Proving Temple's hypothesis for ¹A₁g, ³Eu and ¹Eu in LiH₄⁵⁺ (centred square, R = 1 bohr)

Two electrons move in the continuum around fixed nuclei: H(1), H(2), H(3) and H(4) go round a square, at a distance R from Li at its centre, where R = 1. In atomic units Ĥ = h₁ + h₂ + 1/r₁₂, with h = −∇²/2 − 3/r_Li − 1/r_H(1) − 1/r_H(2) − 1/r_H(3) − 1/r_H(4). Energies omit the nuclear repulsion, 4·3/1 + 4·1/1.4142 + 2·1/2 ≈ 15.828. The point group is D4h, with Li at (0, 0, 0) and H(1) at (1.00, 0, 0) and the others placed by symmetry. In each of the sectors ¹A₁g (totally symmetric), ³Eu (transforming like x) and ¹Eu, the levels are E₀ ≤ E₁ ≤ …, with each multiplet counted once. How much repulsion must a bound on E₁ keep for Temple's inequality to bound E₀?

Bounds are rounded outwards (lower ones and ρ down, upper ones up). Gaps and widths come from the printed numbers, and the gaps are rounded up.

For a normalized ψ of K symmetrized correlated Gaussians, λ = ⟨Ĥ⟩ is an upper bound and r = (Ĥ − λ)ψ is the residual. If λ < ρ ≤ E₁, then (Ĥ − E₀)(Ĥ − ρ) ≥ 0, which gives Temple's E₀ ≥ λ − ‖r‖²/(ρ − λ). Even with half its kinetic energy, h is certified to stay above −13.7. So with T the electrons' kinetic energy and any s > 0, Ĥ + c ≥ (T + s)/2 for c = 27.4 + s/2. Dividing the product by Ĥ + c discounts the residual's short wavelengths, and gives the weighted bound E₀ ≥ λ − μ(ρ + c)/(ρ − λ) for a certified μ ≥ 2⟨r|(T + s)⁻¹|r⟩. Both norms are rounded up far enough to cover the rounding of λ.

The states of h below −1.15 are counted by the eigenvalues above 1 of its Birman–Schwinger kernel. Expanding that in 1925 Sturmians, with a bound on the rest, shows that eigenvalue number 31 is at most 0.948, so there are only 30: 6×a₁g + 5×eu + 4×a₂u + 2×b₁g + 2×b₂g + 2×eg + b₂u + b₁u. Gaussian orbitals |i⟩ approximate those, and 2×eu + b₁g + b₂g + eg + 3×a₁g + 2×a₂u more, marked °, allow for correlation. Bounds on their residuals prove h ≥ Σ eᵢ|i⟩⟨i| − 1.15(1 − P), where P projects on all 43. These are the main ones used below, with their radius about the centre of charge, their mean inverse distance from each kind of centre (which shows where they sit) and their e:

orbital | √⟨r²⟩ | ⟨1/r_Li⟩ | ⟨1/r_H(1)⟩ | e
1a₁g | 0.560 | 3.03 | 1.00 | −8.488
1eu | 1.14 | 1.10 | 0.98 | −4.615
2a₁g | 1.41 | 1.28 | 0.83 | −3.929
3a₁g | 1.9 | 0.66 | 0.60 | −2.437
2eu | 2.4 | 0.60 | 0.53 | −2.231
4a₁g | 2.8 | 0.62 | 0.46 | −2.005
3eu | 2.5 | 0.48 | 0.50 | −1.628
2b₁g | 3.1 | 0.41 | 0.44 | −1.593
5eu | 4.1 | 0.36 | 0.33 | −1.317
6a₁g | 4.6 | 0.37 | 0.29 | −1.213
3b₂g° | 2.1 | 0.94 | 0.75 | −0.560
8a₁g° | 2.5 | 1.38 | 0.79 | −0.266
7eu° | 1.8 | 1.60 | 0.86 | −0.140
9a₁g° | 0.99 | 3.12 | 1.06 | 2.416

Without repulsion a configuration has its bare energy, the sum of its e. A state with an electron outside P is only known to lie above −8.488 − 1.15 = −9.638, a ceiling on every bound from these orbitals. Bazley's projection restores part of the repulsion: by Cauchy–Schwarz, 1/r₁₂ is at least the operator that is (Q r₁₂ Q)⁻¹ on a set Q of configurations and 0 elsewhere, so that replacement lowers every level. A bound is set either by an eigenvalue of the matrix inside Q or by something left outside. Q starts from the lowest two configurations. Each later step adds the lowest one outside if that holds the bound down, and otherwise the one that gains most at that step. The first few give a certificate: with their bare energies D on a diagonal and a rounded matrix M ≥ Q r₁₂ Q, completing squares in D + M⁻¹ − x leaves as many negative ones as there are eigenvalues below x. That is done with the exact M⁻¹ and shown rounded, without terms under 0.0005, and rounding M and x can leave it a little below the table's row for the same configurations. The conclusions use each table's last row, and not these short certificates. Each table also shows how far below λ the two bounds on E₀ fall with that ρ, rounded up.

¹A₁g has 9·10/2 (a₁g⊗a₁g) + 7·8/2 (eu⊗eu) + 6·7/2 (a₂u⊗a₂u) + 3·4/2 (b₁g⊗b₁g) + 3·4/2 (b₂g⊗b₂g) + 3·4/2 (eg⊗eg) + 1·2/2 (b₂u⊗b₂u) + 1·2/2 (b₁u⊗b₁u) = 114 configurations. With K = 128 (55 s), λ = −15.2063504, ‖r‖² = 0.402, s = 5, c = 29.9 and μ = 2.16×10⁻⁶.

added to Q | its bare energy | ρ set by | ρ | ρ − λ | Temple gap | weighted gap
nothing |  | 1a₁g 2a₁g | −12.417 | 2.7893504 | 0.145 | 0.0000136
(1a₁g)² | −8.488 − 8.488 = −16.976 | 1a₁g 2a₁g | −12.417 | 2.7893504 | 0.145 | 0.0000136
1a₁g 2a₁g | −8.488 − 3.929 = −12.417 | Q's matrix | −11.621 | 3.5853504 | 0.113 | 0.0000111
1a₁g 4a₁g | −8.488 − 2.005 = −10.493 | Q's matrix | −11.588 | 3.6183504 | 0.112 | 0.0000110
1a₁g 8a₁g° | −8.488 − 0.266 = −8.754 | Q's matrix | −11.569 | 3.6373504 | 0.111 | 0.0000109
1a₁g 6a₁g | −8.488 − 1.213 = −9.701 | Q's matrix | −11.546 | 3.6603504 | 0.110 | 0.0000109
1a₁g 9a₁g° | −8.488 + 2.416 = −6.072 | Q's matrix | −11.515 | 3.6913504 | 0.109 | 0.0000108
all 114 |  | Q's matrix | −11.443 | 3.7633504 | 0.107 | 0.0000106

Dropping the repulsion already gives ρ > λ. For the first three, with x = −11.589:

rows of M | rows of M⁻¹, to four decimals | diagonal of D + M⁻¹ − x
0.712  −0.249  −0.079 | 1.5195  0.3005  0.0896 | −3.8675
−0.249  1.374  −0.385 | 0.3005  0.8183  0.1287 | −0.0097
−0.079  −0.385  2.632 | 0.0896  0.1287  0.4015 | 1.4975

The quadratic form is about −3.867(v₁ − 0.078v₂ − 0.023v₃)² + 1.500(v₃ + 0.090v₂)² + 0.0014v₂². Outside Q nothing is below 1a₁g 3a₁g at −10.925, so E₁ ≥ −11.589, against the table's −11.588.

³Eu has 9·7 (a₁g⊗eu) + 7·3 (eu⊗b₁g) + 7·3 (eu⊗b₂g) + 6·3 (a₂u⊗eg) + 3·1 (eg⊗b₂u) + 3·1 (eg⊗b₁u) = 129 configurations. With K = 256 (140 s), λ = −12.2097220, ‖r‖² = 0.210, s = 5, c = 29.9 and μ = 3.30×10⁻⁶.

added to Q | its bare energy | ρ set by | ρ | ρ − λ | Temple gap | weighted gap
nothing |  | 1a₁g 2eu | −10.719 | 1.4907220 | 0.141 | 0.0000425
1a₁g 1eu | −8.488 − 4.615 = −13.103 | 1a₁g 2eu | −10.719 | 1.4907220 | 0.141 | 0.0000425
1a₁g 2eu | −8.488 − 2.231 = −10.719 | Q's matrix | −10.267 | 1.9427220 | 0.109 | 0.0000334
1a₁g 5eu | −8.488 − 1.317 = −9.805 | Q's matrix | −10.252 | 1.9577220 | 0.108 | 0.0000332
1a₁g 7eu° | −8.488 − 0.140 = −8.628 | Q's matrix | −10.232 | 1.9777220 | 0.107 | 0.0000329
1eu 4a₁g | −4.615 − 2.005 = −6.620 | Q's matrix | −10.230 | 1.9797220 | 0.107 | 0.0000328
1eu 2b₁g | −4.615 − 1.593 = −6.208 | Q's matrix | −10.229 | 1.9807220 | 0.107 | 0.0000328
all 129 |  | Q's matrix | −10.218 | 1.9917220 | 0.106 | 0.0000327

Dropping the repulsion already gives ρ > λ. For the first three, with x = −10.253:

rows of M | rows of M⁻¹, to four decimals | diagonal of D + M⁻¹ − x
1.262  −0.276  −0.105 | 0.8196  0.1093  0.0398 | −2.0304
−0.276  2.297  −0.626 | 0.1093  0.4699  0.0787 | 0.0039
−0.105  −0.626  3.883 | 0.0398  0.0787  0.2713 | 0.7193

The quadratic form is about −2.030(v₁ − 0.054v₂ − 0.020v₃)² + 0.720(v₃ + 0.112v₂)² + 0.0007v₂². Outside Q nothing is below 1a₁g 3eu at −10.116, so E₁ ≥ −10.253, against the table's −10.252.

¹Eu has 9·7 (a₁g⊗eu) + 7·3 (eu⊗b₁g) + 7·3 (eu⊗b₂g) + 6·3 (a₂u⊗eg) + 3·1 (eg⊗b₂u) + 3·1 (eg⊗b₁u) = 129 configurations. With K = 256 (110 s), λ = −12.0165628, ‖r‖² = 0.254, s = 5, c = 29.9 and μ = 4.54×10⁻⁶.

added to Q | its bare energy | ρ set by | ρ | ρ − λ | Temple gap | weighted gap
nothing |  | 1a₁g 2eu | −10.719 | 1.2975628 | 0.196 | 0.0000672
1a₁g 1eu | −8.488 − 4.615 = −13.103 | 1a₁g 2eu | −10.719 | 1.2975628 | 0.196 | 0.0000672
1a₁g 2eu | −8.488 − 2.231 = −10.719 | Q's matrix | −10.249 | 1.7675628 | 0.144 | 0.0000505
1a₁g 7eu° | −8.488 − 0.140 = −8.628 | Q's matrix | −10.228 | 1.7885628 | 0.143 | 0.0000500
1a₁g 5eu | −8.488 − 1.317 = −9.805 | Q's matrix | −10.197 | 1.8195628 | 0.140 | 0.0000492
1eu 2a₁g | −4.615 − 3.929 = −8.544 | Q's matrix | −10.195 | 1.8215628 | 0.140 | 0.0000492
1eu 3b₂g° | −4.615 − 0.560 = −5.175 | Q's matrix | −10.194 | 1.8225628 | 0.140 | 0.0000491
all 129 |  | Q's matrix | −10.180 | 1.8365628 | 0.139 | 0.0000488

Dropping the repulsion already gives ρ > λ. For the first three, with x = −10.229:

rows of M | rows of M⁻¹, to four decimals | diagonal of D + M⁻¹ − x
1.094  −0.333  −0.178 | 0.9932  0.1707  0.1670 | −1.8808
−0.333  2.275  −0.345 | 0.1707  0.4858  0.1403 | −0.0042
−0.178  −0.345  1.411 | 0.1670  0.1403  0.7641 | 2.3651

The quadratic form is about 2.365(v₃ + 0.071v₁ + 0.059v₂)² − 1.893(v₁ − 0.085v₂)² + 0.0012v₂². Outside Q nothing is below 1a₁g 3eu at −10.116, so E₁ ≥ −10.229, against the table's −10.228.

Below, E₀ is enclosed by λ and the smallest gap. Separate Ritz calculations bound E₁ from above. The width of E₀'s enclosure is given relative to the ionization energy (the ion's ground energy, from a separate trial function, less this level's upper bound: −8.487 + 15.206 = 6.719 for ¹A₁g, −8.487 + 12.209 = 3.722 for ³Eu, −8.487 + 12.016 = 3.529 for ¹Eu).

sector | leading configurations of E₀ → E₁ (uncertified) | E₀ | width | E₁ | E₁ − E₀
¹A₁g | (1a₁g)² (97%) → 1a₁g 2a₁g (93%) | [−15.2063610, −15.2063504] | 0.00016% | [−11.443, −11.383] | [3.763, 3.824]
³Eu | 1a₁g 1eu (99%) → 1a₁g 2eu (95%) | [−12.2097547, −12.2097220] | 0.00088% | [−10.218, −10.203] | [1.991, 2.007]
¹Eu | 1a₁g 1eu (97%) → 1a₁g 2eu (91%) | [−12.0166116, −12.0165628] | 0.0014% | [−10.18, −10.150] | [1.836, 1.867]

The second Ritz value of ψ's Gaussians, −11.361 in ¹A₁g, −10.192 in ³Eu and −10.145 in ¹Eu, is above E₁ and would be a false ρ. The lowest triplet is ³Eu, as the same methods give ³A₁g ≥ −11.648, ³A₂u ≥ −11.548, ³B₁g ≥ −10.839 and at least −10.462 in every other sector.